Li²⁺ in a slit ball: local-energy bounds

In atomic units, H = −½∇² − 3/r acts in the 3D continuum region r < 2, 0 < φ < 2π, with ψ = 0 at r = 2 and ψ = 0 on the flat part of the boundary. The wave function is regular at r = 0. Bound E, the lowest level with the angular factor (sin θ)^(1/2) sin(φ/2), from both sides. Levels are counted within that sector.

Bounds, including intermediate ones, are rounded outwards (lower ones down, upper ones up). Gaps and shortfalls come from the printed numbers.

Removing the wall at r = 2 lowers every level, to the Coulomb level n = 1/2 + 1 = 3/2, so E ≥ −3²/(2·1.5²) = −2.000. The tangent 3/r ≤ (1/2)/r² + 9/2 turns the empty cavity's Bessel order 1 into 0. That function's first positive zero exceeds 2.404, so E ≥ 2.404²/8 − 9/2 ≥ −3.778.

The angular factor is an eigenfunction of the angular Laplacian with eigenvalue −3/4. Put r = 2x and write the radial function as r^(1/2) f(x). On 0 < x < 1,
  Hf = [−x f″ − 3f′ − 12f]/(8x).
The boundary condition is f(1) = 0. If f > 0 inside, E lies between the extremes of the local energy e = Hf/f (Barta). For e to stay finite, f needs f′(0) = −4f(0) (the cusp) and f″(1) = −3f′(1).

For f = a₀ + a₁x + a₂x² + a₃x³ that means 4a₀ + a₁ = 0, a₀ + a₁ + a₂ + a₃ = 0 and 3a₁ + 8a₂ + 15a₃ = 0, so f = 7 − 28x + 33x² − 12x³ = (1 − x)(7 − 21x + 12x²). It has a zero between 0 and 1/2, since f(1/2) = −1/4, and gives no bound.

Degree 5 allows:
  f = (1 − x)(21 − 63x + 88x² − 60x³ + 16x⁴) = 21 − 84x + 151x² − 148x³ + 76x⁴ − 16x⁵,
  f′ = −84 + 302x − 444x² + 304x³ − 80x⁴,
  f″ = 302 − 888x + 912x² − 320x³,
  8x·Hf = −200x + 408x² − 48x³ − 352x⁴ + 192x⁵,
  e = (−25 + 26x + 20x² − 24x³)/(21 − 63x + 88x² − 60x³ + 16x⁴).
Expand both polynomials in x^j(1 − x)^(4 − j):
j | numerator | denominator | ratio
0 | −25 | 21 | −1.19
1 | −74 | 21 | −3.52
2 | −52 | 25 | −2.08
3 | −6 | 11 | −0.55
4 | −3 | 2 | −1.50
The denominators are positive, so f has no other zero and e is a weighted mean of the ratios. Rows 1 and 3, rounded outwards, prove −3.53 ≤ E ≤ −0.54. Subdivision sharpens that to −2.03 ≤ E ≤ −1.19, with e least near x = 0.45.

Degree 7 does better:
  f = (1 − x)(23 − 69x + 108x² − 108x³ + 71x⁴ − 28x⁵ + 5x⁶) = 23 − 92x + 177x² − 216x³ + 179x⁴ − 99x⁵ + 33x⁶ − 5x⁷,
  f′ = −92 + 354x − 648x² + 716x³ − 495x⁴ + 198x⁵ − 35x⁶,
  f″ = 354 − 1296x + 2148x² − 1980x³ + 990x⁴ − 210x⁵,
  8x·Hf = −312x + 1116x² − 1704x³ + 1317x⁴ − 396x⁵ − 81x⁶ + 60x⁷,
  e = (−312 + 804x − 900x² + 417x³ + 21x⁴ − 60x⁵)/(184 − 552x + 864x² − 864x³ + 568x⁴ − 224x⁵ + 40x⁶).
Expand both polynomials in x^j(1 − x)^(6 − j):
j | numerator | denominator | ratio
0 | −312 | 184 | −1.696
1 | −1068 | 552 | −1.935
2 | −1560 | 864 | −1.806
3 | −1383 | 752 | −1.839
4 | −768 | 400 | −1.920
5 | −219 | 120 | −1.825
6 | −30 | 16 | −1.875
Rows 1 and 0, rounded outwards, prove −1.935 ≤ E ≤ −1.695. Subdivision sharpens that to −1.875 ≤ E ≤ −1.695, with e least at x = 1.

The next level in the sector is Δ ≈ 3.84 higher. Polynomials fitted to flatten e about a numerical solution's energy, checked exactly, give:
degree | lower | upper | gap/Δ | seconds
5 | −2.19 | −1.29 | 0.23 | 0.006
7 | −1.847 | −1.821 | 0.0068 | 0.009
9 | −1.83444 | −1.83404 | 1.0e-4 | 0.01
11 | −1.8342393 | −1.8342353 | 1.0e-6 | 0.02
14 | −1.8342372956 | −1.8342372935 | 5.5e-10 | 0.03

At E ≈ −1.8342 the eigenfunction's series begins 1 − 4x + 7.83x² − 10.2x³ + 9.88x⁴ − 7.66x⁵, and f/23 begins 1 − 4x + 7.70x² − 9.39x³ + 7.78x⁴ − 4.30x⁵. The printed f of degree 7 has ⟨r⟩ ≈ 0.8261, against 0.8297 for the eigenfunction (both uncertified). Its bounds are 0.047 Δ apart, while its mean energy is only 3.0e-5 Δ above E (from unrounded values). The comparison bounds fall short of the best upper bound by 0.043 Δ (free atom) and 0.51 Δ (inverse-square tangent).

Local-energy bounds on the same level with ∂ψ/∂r = −σψ at r = 2:
σ | lower | upper
0 | −2.2496 | −2.2495
0.5 | −2.1298 | −2.1297
5 | −1.9098 | −1.9097
∞ (ψ = 0) | −1.8343 | −1.8342